Free fermions in disguise: an open chain of nine spins with multi-spin terms

Each site has a spin ½ with Pauli matrices X, Y, Z, and a string is a product of these. Enclose the lowest eigenvalue E₀ of
  (a) H = −X₁ − Z₁X₂ − Z₁Z₂X₃ − Z₂Z₃X₄ − Z₂Z₃Z₄X₅ − Z₄Z₅X₆ − Z₅Z₆X₇ − Z₅Z₆Z₇X₈ − Z₇Z₈X₉
  (b) H = −X₁ − 2Z₁X₂ − Z₁Z₂X₃ − 2Z₂Z₃X₄ − Z₂Z₃Z₄X₅ − 2Z₄Z₅X₆ − 2Z₅Z₆X₇ − 2Z₅Z₆Z₇X₈ − Z₇Z₈X₉
  (c) H = −X₁ − Z₁X₂ − 2Z₁Z₂X₃ − Z₂Z₃X₄ − 2Z₂Z₃Z₄X₅ − Z₄Z₅X₆ − Z₅Z₆X₇ − 2Z₅Z₆Z₇X₈ − Z₇Z₈X₉
  (d) H = −X₁ − 2Z₁X₂ − Z₁Z₂X₃ − 2Z₂Z₃X₄ − Z₂Z₃Z₄X₅ − Z₄Z₅X₆ − Z₅Z₆X₇ − Z₅Z₆Z₇X₈ − Z₇Z₈X₉

Bounds, including intermediate ones, are rounded outwards (lower ones down, upper ones up). Percentages come from the rounded numbers as printed.

(a) A sum Σ aP of mutually anticommuting strings squares to Σ a², so it is at least −√(Σ a²). Splitting the terms into such groups,
  −Z₁X₂ − Z₁Z₂X₃ − Z₂Z₃X₄ ≥ −√(1 + 1 + 1) = −√3
  −Z₂Z₃Z₄X₅ − Z₄Z₅X₆ − Z₅Z₆X₇ − Z₅Z₆Z₇X₈ ≥ −√(1 + 1 + 1 + 1) = −2
  −X₁ − Z₇Z₈X₉ ≥ −2 (term by term)
and E₀ ≥ −4 − √3 ≥ −5.7321.

Among earlier terms, the j-th anticommutes with just those from number k on, where k = 1, 1, 2, 2, 4, 5, 5, 7 for j = 2 to 9. As k never falls, the anticommutation graph is a unit interval graph, with no claw and no chordless cycle beyond triangles. By the theorem of Fendley and of Elman, Chapman and Flammia, the levels are then all the sums Σ ±ε, where the 1/ε² are the roots of Q(u), the sum over commuting subsets of terms of Π(−u·coefficient²). Let Qⱼ be Q for the first j terms. A subset either omits the j-th term or omits its neighbours. From Q₀ = 1,
  Q₁ = Q₀ − uQ₀ = 1 − u
  Q₂ = Q₁ − uQ₀ = 1 − 2u
  Q₃ = Q₂ − uQ₀ = 1 − 3u
  Q₄ = Q₃ − uQ₁ = 1 − 4u + u²
  Q₅ = Q₄ − uQ₁ = 1 − 5u + 2u²
  Q₆ = Q₅ − uQ₃ = 1 − 6u + 5u²
  Q₇ = Q₆ − uQ₄ = 1 − 7u + 9u² − u³
  Q₈ = Q₇ − uQ₄ = 1 − 8u + 13u² − 2u³
  Q₉ = Q₈ − uQ₆ = 1 − 9u + 19u² − 7u³
So x = ε² is a root of x³ − 9x² + 19x − 7:
  0.68 < ε < 0.69, where it goes from about −0.040 to 0.11
  1.57 < ε < 1.58, where it goes from about 0.13 to −0.099
  2.45 < ε < 2.46, where it goes from about −0.95 to 0.0045

Hence E₀ ≥ −0.69 − 1.58 − 2.46 = −4.73 and E₀ ≤ −4.700, with a gap of at least 1.36 to the next distinct level. Numerically (uncertified) E₀ ≈ −4.7182, so the first bound was 21% too low.

(b) Grouping the terms,
  −X₁ − 2Z₁X₂ − Z₁Z₂X₃ ≥ −√(1 + 4 + 1) = −√6
  −2Z₂Z₃X₄ − Z₂Z₃Z₄X₅ − 2Z₄Z₅X₆ ≥ −√(4 + 1 + 4) = −3
  −2Z₅Z₆X₇ − 2Z₅Z₆Z₇X₈ − Z₇Z₈X₉ ≥ −√(4 + 4 + 1) = −3
and E₀ ≥ −6 − √6 ≥ −8.4495.

From Q₀ = 1,
  Q₁ = Q₀ − uQ₀ = 1 − u
  Q₂ = Q₁ − 4uQ₀ = 1 − 5u
  Q₃ = Q₂ − uQ₀ = 1 − 6u
  Q₄ = Q₃ − 4uQ₁ = 1 − 10u + 4u²
  Q₅ = Q₄ − uQ₁ = 1 − 11u + 5u²
  Q₆ = Q₅ − 4uQ₃ = 1 − 15u + 29u²
  Q₇ = Q₆ − 4uQ₄ = 1 − 19u + 69u² − 16u³
  Q₈ = Q₇ − 4uQ₄ = 1 − 23u + 109u² − 32u³
  Q₉ = Q₈ − uQ₆ = 1 − 24u + 124u² − 61u³
So x = ε² is a root of x³ − 24x² + 124x − 61:
  0.74 < ε < 0.75, where it goes from about −0.13 to 1.3
  2.56 < ε < 2.57, where it goes from about 2.3 to −0.85
  4.1 < ε < 4.11, where it goes from about −8.3 to 5.4

Hence E₀ ≥ −0.75 − 2.57 − 4.11 = −7.43 and E₀ ≤ −7.400, with a gap of at least 1.48 to the next distinct level. Numerically E₀ ≈ −7.4143, so the first bound was 14% too low.

(c) Grouping the terms,
  −Z₁X₂ − 2Z₁Z₂X₃ − Z₂Z₃X₄ ≥ −√(1 + 4 + 1) = −√6
  −2Z₂Z₃Z₄X₅ − Z₄Z₅X₆ − Z₅Z₆X₇ − 2Z₅Z₆Z₇X₈ ≥ −√(4 + 1 + 1 + 4) = −√10
  −X₁ − Z₇Z₈X₉ ≥ −2 (term by term)
and E₀ ≥ −2 − √6 − √10 ≥ −7.6118.

From Q₀ = 1,
  Q₁ = Q₀ − uQ₀ = 1 − u
  Q₂ = Q₁ − uQ₀ = 1 − 2u
  Q₃ = Q₂ − 4uQ₀ = 1 − 6u
  Q₄ = Q₃ − uQ₁ = 1 − 7u + u²
  Q₅ = Q₄ − 4uQ₁ = 1 − 11u + 5u²
  Q₆ = Q₅ − uQ₃ = 1 − 12u + 11u²
  Q₇ = Q₆ − uQ₄ = 1 − 13u + 18u² − u³
  Q₈ = Q₇ − 4uQ₄ = 1 − 17u + 46u² − 5u³
  Q₉ = Q₈ − uQ₆ = 1 − 18u + 58u² − 16u³
So x = ε² is a root of x³ − 18x² + 58x − 16:
  0.55 < ε < 0.56, where it goes from about −0.074 to 0.45
  1.94 < ε < 1.95, where it goes from about 0.63 to −0.74
  3.73 < ε < 3.74, where it goes from about −0.19 to 10

Hence E₀ ≥ −0.56 − 1.95 − 3.74 = −6.25 and E₀ ≤ −6.220, with a gap of at least 1.1 to the next distinct level. Numerically E₀ ≈ −6.2263, so the first bound was 22% too low.

(d) Grouping the terms,
  −2Z₁X₂ − Z₁Z₂X₃ − 2Z₂Z₃X₄ − Z₂Z₃Z₄X₅ ≥ −√(4 + 1 + 4 + 1) = −√10
  −Z₅Z₆X₇ − Z₅Z₆Z₇X₈ − Z₇Z₈X₉ ≥ −√(1 + 1 + 1) = −√3
  −X₁ − Z₄Z₅X₆ ≥ −2 (term by term)
and E₀ ≥ −2 − √3 − √10 ≥ −6.8944.

From Q₀ = 1,
  Q₁ = Q₀ − uQ₀ = 1 − u
  Q₂ = Q₁ − 4uQ₀ = 1 − 5u
  Q₃ = Q₂ − uQ₀ = 1 − 6u
  Q₄ = Q₃ − 4uQ₁ = 1 − 10u + 4u²
  Q₅ = Q₄ − uQ₁ = 1 − 11u + 5u²
  Q₆ = Q₅ − uQ₃ = 1 − 12u + 11u²
  Q₇ = Q₆ − uQ₄ = 1 − 13u + 21u² − 4u³
  Q₈ = Q₇ − uQ₄ = 1 − 14u + 31u² − 8u³
  Q₉ = Q₈ − uQ₆ = 1 − 15u + 43u² − 19u³
So x = ε² is a root of x³ − 15x² + 43x − 19:
  0.73 < ε < 0.74, where it goes from about −0.19 to 0.21
  1.75 < ε < 1.76, where it goes from about 0.73 to −0.0082
  3.37 < ε < 3.38, where it goes from about −0.54 to 5.6

Hence E₀ ≥ −0.74 − 1.76 − 3.38 = −5.88 and E₀ ≤ −5.850, with a gap of at least 1.46 to the next distinct level. Numerically E₀ ≈ −5.8655, so the first bound was 18% too low.